The ground-state spin of Cr₁₀Mn₅ as a rectified pentagonal prism

Sites 1, 3, 5, 6, 8, 9, 10, 12, 13, 15 are Cr³⁺ (s = 3/2); sites 2, 4, 7, 11, 14 are Mn²⁺ (s = 5/2). H = Σ J Sᵢ·Sⱼ over 30 bonds (model values, cm⁻¹):
J = 12 on 1–3, 1–15, 3–12, 5–6, 5–10, 6–8, 8–9, 9–10, 12–13, 13–15
J = 4 on the path 1–2–…–5, 1–7, 2–5, 2–6, 4–10, 4–12, 6–7, 7–8, 7–15, 8–14, 9–11, 9–14, 10–11, 11–12, 11–13, 13–14, 14–15
Without diagonalizing, which total spin from 1/2 to 55/2 has the least energy E(S)? M is the total Sᶻ.

Bounds, including those in the coupled state's steps, are rounded outwards (lower ones down, upper ones up). Differences and the percentage come from the printed bounds.

Lieb–Mattis fails on the loop 1–2–3–1, with its 3 antiferromagnetic bonds. A best collinear state turns 3, 5, 7, 9, 13 down and frustrates 10 bonds, for an energy −570 + 2×174 = −222 and |M| = 21/2. Others tie with it at |M| = 1/2, 5/2, 9/2, 11/2, 15/2 and 19/2.

S(A) sums the spins on the sites A, and a ⊗ b → c gives the sizes of two spins and of their sum. In a coupled state Sᵢ acts as gᵢS(A) (projection theorem), with g = 1 at first. Joining A to B adds the energy K times the product S(A)·S(B), where K = Σ J gᵢgⱼ over the bonds between them:
  Align S(1,4,6) to 11/2: g = 3/11 for s = 3/2 and 5/11 for s = 5/2.
  Align S(3,5,7) to 11/2: g = 3/11 for s = 3/2 and 5/11 for s = 5/2.
  Align S(8,10) to 3: g = 1/2.
  Align S(11,14) to 5: g = 1/2.
  Align S(12,15) to 3: g = 1/2.
  S(8,10) with S₉, 3 ⊗ 3/2 → 3/2: product (3.75 − 12 − 3.75)/2 = −6, K = 2×12×(1/2) = 12, energy −72; g scales by (12 − 6)/3.75 = 8/5 and −3/5.
  S(12,15) with S₁₃, 3 ⊗ 3/2 → 3/2: product (3.75 − 12 − 3.75)/2 = −6, K = 2×12×(1/2) = 12, energy −72; g scales by (12 − 6)/3.75 = 8/5 and −3/5.
  S₂ with S(8,9,10), 5/2 ⊗ 3/2 → 4: product (20 − 8.75 − 3.75)/2 = 3.75, K = 0, energy 0; g scales by (8.75 + 3.75)/20 = 5/8 and 3/8.
  S(2,8,9,10) with S(12,13,15), 4 ⊗ 3/2 → 11/2: product (35.75 − 20 − 3.75)/2 = 6, K = 0, energy 0; g scales by (20 + 6)/35.75 = 8/11 and 3/11.
  S(1,4,6) with S(3,5,7), 11/2 ⊗ 11/2 → 4: product (20 − 35.75 − 35.75)/2 = −25.75, K = 2×12×(3/11)×(3/11) + 4×4×(3/11)×(5/11) = 456/121, energy < −97.04; g scales by 1/2 and 1/2.
  S(1,3…7) with S(2,8,9,10,12,13,15), 4 ⊗ 11/2 → 3/2: product (3.75 − 20 − 35.75)/2 = −26, K = 4×4×(3/22)×(5/11) + 4×12×(3/22)×(12/55) + 4×4×(12/55)×(5/22) = 1944/605, energy < −83.54; g scales by (20 − 26)/3.75 = −8/5 and 13/5.
  S(1…10,12,13,15) with S(11,14), 3/2 ⊗ 5 → 7/2: product (15.75 − 3.75 − 30)/2 = −9, K = 4×4×(1/2)×(156/275) + 4×4×(−117/275)×(1/2) = 312/275, energy −2808/275.
So min E ≤ −2×72 − 97.04 − 83.54 − 2808/275 < −334.79, with S = 7/2. A matrix-product state certifies E(1/2) ≤ −379.99. Any sector with a lower bound above that is out.

Split H − 28M into solvable pieces and their symmetry images, whose minima add up to a lower bound. M′ is a piece's own M:
  4 S₁·S(3,15) is least at 3/2 ⊗ 3 → 3/2: 4×(−6) = −24 [10 images]
  2 S(1,2,3)² − 14M′ is least at spin 5/2: 2×8.75 − 14×(5/2) = −17.5 [10 images]
Bonds in several pieces get their full J: 3×4 = 12 on 1–3 (and bonds equivalent by symmetry). The pieces' fields total 2×14 = 28 on every site. Subtract the squares' s(s+1) terms, 325. The sum is −10×24 − 10×17.5 − 325 = −740, so at M = S, E(S) ≥ −740 + 28S. That reaches −379.99 at S ≈ 12.86, and excludes S ≥ 27/2.

A moment bound minimizes ⟨H⟩ requiring only ⟨O†O⟩ ≥ 0 for spin polynomials O of a given degree (at degree 3, scalars and vectors on connected sites), and that S² acts as S(S+1) in the moments used. Optimality adds two facts about a sector's lowest state: ⟨[H, Sᵢ·Sⱼ×Sₖ]⟩ = 0, and ⟨[O, [H, O]]⟩ ≥ 0 for O = Σ c Sᵢ·Sⱼ. Certified bounds on E(S) (costs are for S = 1/2), with a dash where one wasn't run:
S | multiplets | degree 1 (10 moments, <0.1 s) ≥ | degree 2 (339, 0.5 s) ≥ | + optimality (339, 1 s) ≥ | + degree 3 (2104, 8 s) ≥ | trial ≤
1/2 | 2.1×10⁷ | −505.59 | −390.96 | −389.45 | −383.57 | −379.99
3/2 | 4.0×10⁷ | −505.22 | −391.00 | −389.58 | −383.65 | −378.92
5/2 | 5.5×10⁷ | −504.56 | −391.07 | −389.67 | −383.65 | −377.75
7/2 | 6.6×10⁷ | −503.50 | −391.16 | −389.68 | −383.50 | −376.61
9/2 | 7.0×10⁷ | −501.91 | −391.25 | −389.55 | −383.08 | −375.48
11/2 | 7.0×10⁷ | −499.57 | −391.16 | −389.07 | −382.19 | −373.92
13/2 | 6.5×10⁷ | −496.21 | −390.33 | −387.74 | −380.48 | −371.77
15/2 | 5.7×10⁷ | −491.49 | −387.69 | −384.69 | – | −368.45
17/2 | 4.8×10⁷ | −484.99 | −382.20 | −379.13 | – | –
19/2 | 3.8×10⁷ | −476.24 | −373.51 | – | – | –
21/2 | 2.8×10⁷ | −464.81 | −361.37 | – | – | –
23/2 | 2.0×10⁷ | −450.31 | −345.42 | – | – | –
25/2 | 1.4×10⁷ | −432.41 | −324.30 | – | – | –
The spins not listed are already excluded.

Degree 1 removes none; degree 2 removes S = 19/2 to 25/2; optimality removes S = 17/2; degree 3 removes none. E(1/2) is enclosed to 3.58 cm⁻¹ (0.94% of 379.99). The bounds don't decide among S = 1/2 to 15/2. The trial energy for S = 3/2 is 1.07 cm⁻¹ above that for 1/2, and E(3/2) is enclosed to 4.73.

Uncertified, symmetrized ⟨Sᵢ·Sⱼ⟩ at S = 1/2 in the last relaxation (trial state in brackets), for one bond of each symmetry class: −1.43 (−1.32) on 1–2, −2.25 (−2.29) on 1–3.